Anisotropic four-photon Rabi model with a Kerr term: lowest level of a sector

A doublet (σz = ±1, σ₊ = σ₋† = |↑⟩⟨↓|) couples to an untruncated oscillator a. In units of a's quantum,
H = a†a + 0.1σz + 0.2a†²a² + 0.03(a⁴σ₊ + a†⁴σ₋) + 0.05(a†⁴σ₊ + a⁴σ₋).
Enclose the lowest energy E among the states that H connects to |0,↓⟩ (no quanta).

Bounds are rounded outwards (lower ones down, upper ones up). Gaps, misses and percentage errors come from the printed numbers.

a⁴σ₊ annihilates |0,↓⟩, and a†⁴σ₊ and a†⁴σ₋ alternately generate |0,↓⟩, |4,↑⟩, |8,↓⟩, |12,↑⟩, |16,↓⟩, …. In this chain d(n) = ⟨n|H|n⟩ and β(n) = ⟨n−1|H|n⟩², counting sites from 0.
|8j,↓⟩: d(2j) = 8j − 0.1 + 0.2(8j)(8j−1) = 12.8j² + 6.4j − 0.1, β(2j) = 0.0009(8j)(8j−1)(8j−2)(8j−3).
|8j+4,↑⟩: d(2j+1) = (8j+4) + 0.1 + 0.2(8j+4)(8j+3) = 12.8j² + 19.2j + 6.5, β(2j+1) = 0.0025(8j+4)(8j+3)(8j+2)(8j+1).
Thus d = −0.1, 6.5, 19.1, 38.5, 63.9, 96.1, 134.3, 179.3, … and β = 0, 0.06, 1.512, 29.7, 39.312, 290.7, 229.5216, 1228.5, ….

For any weight q > 0, a link can lower the energy by at most qψ(n)² + (β/q)ψ(n−1)², by a completed square. So H ≥ diag R, with R(n) = d(n) − q(n) − β(n+1)/q(n+1) and q(0) = 0. The weights q(2j) = 0.125(8j)(8j−1) and q(2j+1) = 0.125(8j+4)(8j+3) give
R(2j) = 12.8j² + 6.4j − 0.1 − 0.125(8j)(8j−1) − 0.02(8j+2)(8j+1) = 3.52j² + 6.92j − 0.14,
R(2j+1) = 12.8j² + 19.2j + 6.5 − 0.125(8j+4)(8j+3) − 0.0072(8j+6)(8j+5) = 4.3392j² + 11.5664j + 4.784.
So R = −0.14, 4.784, 10.3, 20.6896, 27.78, … and E ≥ R(0) = −0.14.

Now keep sites 0 to 3 exact. Beyond site 3, R(n) ≥ R(4) = 27.78 ≥ x = −0.1093, so there the pivots of H − x, eliminated inwards by p(n) = d(n) − x − β(n+1)/p(n+1), are at least q(n). From q(4) = 30, rounding down:
p(3): 38.6093 − 39.312/30 → 37.2989
p(2): 19.2093 − 29.7/37.2989 → 18.413
p(1): 6.6093 − 1.512/18.413 → 6.5271
p(0): 0.0093 − 0.06/6.5271 → 0.0001
All are positive, so E ≥ −0.1093. The state ψ = (50, −2) has Σψ² = 2504 and Σdψ² = −250 + 26 = −224, and the links subtract 2(100√0.06) ≥ 48.98, so ⟨H⟩ ≤ (−224 − 48.98)/2504 ≤ −0.109.

The coupling lowers the level by S = d(0) − E ≈ 0.00919. Each row is a separate certificate, whose pivots keep more digits than the worked ones.
last site kept | lower (pivots) | upper (chain cut there) | gap/S | time
1 | −0.10939 | −0.10907 | 0.035 | 7 ms
2 | −0.109200 | −0.109187 | 0.0014 | 4 ms
3 | −0.10919248 | −0.10919230 | 2.0e-5 | 4 ms
4 | −0.1091923943 | −0.1091923858 | 9.2e-7 | 5 ms

The bound −0.14 misses by 335% of S, of which 23% is ⟨R⟩ − R(0) and 77% the dropped squares. Uncertified, ⟨a†a⟩ ≈ 0.00568 and ⟨σz⟩ ≈ −0.997.

Second-order perturbation theory about site 0 gives −0.1 − 0.06/6.6 ≈ −0.10909091, which is too high by 1.1% of S. Fourth order adds (0.06/6.6²)(0.06/6.6 − 1.512/19.2) ≈ −0.00009595, and the sum, −0.10918686, is too high by 0.060% of S. Without the odd links (rotating-wave approximation) the lowest level is the unpaired |0,↓⟩, at −0.1, which is too high by 100% of S.

With the couplings scaled by λ, new round weights, and the miss and S taken from each row's upper bound:
λ | bound from the least R | E | its miss/S
0.25 | −0.102500 | [−0.100569, −0.100568] | 340%
0.5 | −0.11000 | [−0.10228, −0.10227] | 341%
1.5 | −0.1750 | [−0.1211, −0.1210] | 257%
2 | −0.2250 | [−0.1384, −0.1383] | 226%